Weighted cluster bounds for the t–J model on the diamond lattice at n = 2/3

Spin-½ electrons move on an infinite three-dimensional lattice with sites A and B in each cell, and the operators c are projected so that no site is doubly occupied. Each cell's bonds, with the far end's cell offset in brackets, are A–B, B–A(1,0,0), B–A(0,1,0), B–A(0,0,1). Each site has four bonds.

  H = Σ_bonds [−t T_ij + J(S_i·S_j − (1/4) n_i n_j)],

with T_ij = Σ_σ (c†_iσ c_jσ + h.c.), n_i = n_i↑ + n_i↓ and S_i the spin at i. Here t = 1 and J = 1. There are n = 2/3 electrons per site, or 4/3 per cell, and e is the ground-state energy per site. How well do clusters of 2 to 10 sites bound e from below?

Bounds are rounded outwards (lower ones down, upper ones up), and a tiny safety margin can shift even round values. Unless stated otherwise, gaps and percentages come from the printed numbers.

Single bonds. First write H as a sum of two-site operators h.
  4 per cell: h = −T_12 + S_1·S_2 − 0.25 n_1 n_2. With N = 0 to 2 electrons the lowest levels are 0, −1 and −1.
A bond holds N = 4/3 on average, and the cheapest mixture has N = 1 and 2, with weights 2/3 and 1/3, so e ≥ 2 × [2/3 × (−1) + 1/3 × (−1)] = −2.0000.

Upper bounds come from trial states. Uncorrelated sites, filled at random, have energy −2/9. A Fermi sea with one fixed spin direction on each site in a doubled cell (a net spin of 0.10 per site, densities that differ by up to 0.58 on equivalent sites) gives e ≤ −0.8265. Separate rods holding 3/4 of the bonds, in matrix-product states of bond dimension 120, give e ≤ −1.0168. A gap is the distance from a lower bound to −1.0168, relative to the energy −2/9 + 1.0168 ≈ 0.7946 gained over the uncorrelated sites.

Anderson's clusters. Averaging a ground state over the lattice's symmetries keeps its energy and gives equivalent terms equal means. All sites are equivalent. So if a cluster operator h has the same total coefficient, for each type of term, as one cell of H − μ Σ n_i, then 2e − (4/3)μ = ⟨h⟩, which is at least the lowest level λ of h over all sectors of particle number and Sᶻ. Each bound has its own best μ, and a cluster's means refer to a mixture of the lowest states of h with the right density. The table gives the lower bound on e when each total is shared equally, and when the shares are optimized. Sites are named by position, so B100 is site B of cell (1,0,0).
row | sites | shape | bonds | largest sector | equal weights | optimized | gap | seconds
(a) | A000 B000 A001 | path | 2 | 6 | −2.0001 | −2.0001 | 124% | <0.1
(b) | A000 B000 A001 A010 | star | 3 | 12 | −1.6437 | −1.6437 | 79% | <0.1
(c) | A000 B000 A001 A010 A100 | star | 4 | 30 | −1.4621 | −1.4614 | 56% | <0.1
(d) | B000 A001 B001 A010 B010 A011 | 6-ring | 6 | 90 | −1.5730 | −1.5730 | 70% | <0.1
(e) | A000 B000 A001 B001 A010 A100 | tree | 5 | 90 | −1.5528 | −1.4564 | 55% | 0.1
(f) | A001 B001 B010 A011 B100 A101 A110 | 6-ring, one dangling site | 7 | 210 | −1.5622 | −1.5262 | 64% | 0.3
(g) | A001 B001 A002 B010 A011 B011 A101 | tree | 6 | 210 | −1.5778 | −1.4495 | 54% | 0.4
(h) | B000 A001 B001 A010 B010 B100 A101 A110 | 8-ring | 8 | 560 | −1.6282 | −1.6282 | 77% | 0.2
(i) | A011 B011 A012 A021 B101 B110 A111 B111 | tree | 7 | 560 | −1.4821 | −1.4181 | 51% | 0.4
(j) | B000 A001 B001 A010 B010 A011 A100 B100 A101 | two 6-rings | 10 | 1680 | −1.5187 | −1.4947 | 60% | 0.9
(k) | A011 B011 A012 B012 A021 B101 B110 A111 B111 | tree | 8 | 1680 | −1.5424 | −1.4151 | 50% | 1
(l) | B000 A001 B001 A010 B010 A011 A100 B100 A101 A110 | four 6-rings | 12 | 4200 | −1.4365 | −1.4364 | 53% | 2
(m) | A011 B011 A012 B020 A021 B021 B101 B110 A111 B111 | tree | 9 | 4200 | −1.5576 | −1.4133 | 50% | 5
With equal weights (d), (e), (f), (g), (h), (i), (j), (k) and (m) each lose to some smaller cluster. Optimized, (i) with 8 sites beats every equal-weight row. At equal size, optimized (e) beats (d), (g) beats (f), (i) beats (h), (k) beats (j) and (m) beats (l) despite having fewer bonds.

Number the sites as listed, from 1. Row (c) has bonds 12 23 24 25. Its optimized weights, at μ = 0.21, round to
  h = −4(T_12 + T_23 + T_24 + T_25)/4 + 4(S_1·S_2 + S_2·S_3 + S_2·S_4 + S_2·S_5)/4 − (n_1 n_2 + n_2 n_3 + n_2 n_4 + n_2 n_5)/4 − 0.2(n_1 + n_3 + n_4 + n_5)/4 − 0.22 n_2.
With 0, 1, 2, … electrons the lowest levels are about 0.00, −2.14, −3.203, −3.188, −3.202, −2.92. The proved minimum gives e ≥ [−3.2034 + 0.21 × 4/3]/2 = −1.4617. A separate certificate, not shown, has less rounded coefficients, and its own minimum over all particle numbers gives −1.4614.

Row (e) has bonds 12 23 25 26 34. Its optimized weights, at μ = 0.21, round to
  h = −2.93(T_12 + T_25 + T_26)/3 − 1.02 T_23 − 0.05 T_34 + 2.94(S_1·S_2 + S_2·S_5 + S_2·S_6)/3 + 1.02 S_2·S_3 + 0.04 S_3·S_4 − 0.71(n_1 n_2 + n_2 n_5 + n_2 n_6)/3 − 0.23 n_2 n_3 − 0.06 n_3 n_4 − 0.19(n_1 + n_5 + n_6)/3 − 0.2 n_2 − 0.04 n_3 + 0.01 n_4.
The levels are about 0.00, −2.11, −3.159, −3.190, −3.194, −3.198, −2.92. The proved minimum gives e ≥ [−3.1976 + 0.21 × 4/3]/2 = −1.4588. A separate certificate with less rounded coefficients gives −1.4564.

Row (k) has bonds 12 23 25 28 34 68 78 89. In its certificate, at μ = 0.09, h is the sum over rows of the coefficient times the average of the operators.
operators | equal share | mean at equal shares (uncertified) | optimized coefficient, rounded
T_ij, total −4:
  T_12, T_25 | 1/4 | 0.59 | −0.89
  T_23 | 1/8 | 0.26 | −0.52
  T_28 | 1/8 | 0.23 | −1.15
  T_34 | 1/8 | 0.06 | −0.09
  T_68, T_78, T_89 | 3/8 | 0.62 | −1.35
S_i·S_j, total 4:
  S_1·S_2, S_2·S_5 | 1/4 | −0.21 | 0.87
  S_2·S_3 | 1/8 | −0.11 | 0.53
  S_2·S_8 | 1/8 | −0.05 | 1.2
  S_3·S_4 | 1/8 | −0.68 | 0.05
  S_6·S_8, S_7·S_8, S_8·S_9 | 3/8 | −0.15 | 1.35
n_i n_j, total −1:
  n_1 n_2, n_2 n_5 | 1/4 | 0.39 | −0.19
  n_2 n_3 | 1/8 | 0.64 | −0.08
  n_2 n_8 | 1/8 | 0.43 | −0.18
  n_3 n_4 | 1/8 | 0.92 | −0.15
  n_6 n_8, n_7 n_8, n_8 n_9 | 3/8 | 0.22 | −0.4
n_i, total −0.18:
  n_1, n_5 | 2/9 | 0.69 | −0.11
  n_2 | 1/9 | 0.69 | −0.13
  n_3 | 1/9 | 0.94 | 0.04
  n_4 | 1/9 | 0.98 | 0.1
  n_6, n_7, n_9 | 1/3 | 0.45 | −0.06
  n_8 | 1/9 | 0.63 | −0.02
The levels are about 0.00, −1.62, −2.48, −2.71, −2.943, −2.952, −2.952, −2.947, −2.88, −2.68. The proved minimum gives e ≥ [−2.9525 + 0.09 × 4/3]/2 ≥ −1.4163. A separate certificate with less rounded coefficients gives −1.4151. Equal weights let ⟨n_3 n_4⟩ exceed ⟨n_6 n_8⟩ by 0.70, and the optimum brings both to about 0.40.

Reweighting (k) gains 0.1273, or 24% of its gap at equal weights. By the unrounded bounds of separate runs, reweighting only T_ij gives 59% of that gain, only S_i·S_j gives 45%, only n_i n_j gives 28% and only n_i gives 19%. Reweighting all but T_ij gives 84%, all but S_i·S_j gives 73%, all but n_i n_j gives over 99% and all but n_i gives 99%.

The gap 0.3983 of (k) splits among the terms of H by the difference of their uncertified means:
term | coefficient per site | mean in the bound | in the best trial state | part of the gap
T_ij | −2 | 0.472 | 0.311 | 0.322
S_i·S_j | 2 | −0.136 | −0.093 | 0.086
n_i n_j | −0.5 | 0.398 | 0.417 | −0.010

Result: −1.4133 ≤ e ≤ −1.0168, a gap of 50%. The lower bound comes from row (m), by a separate certificate that is not shown. The best mean-field energy found, −0.8265, is too high by 0.1903 to 0.5868.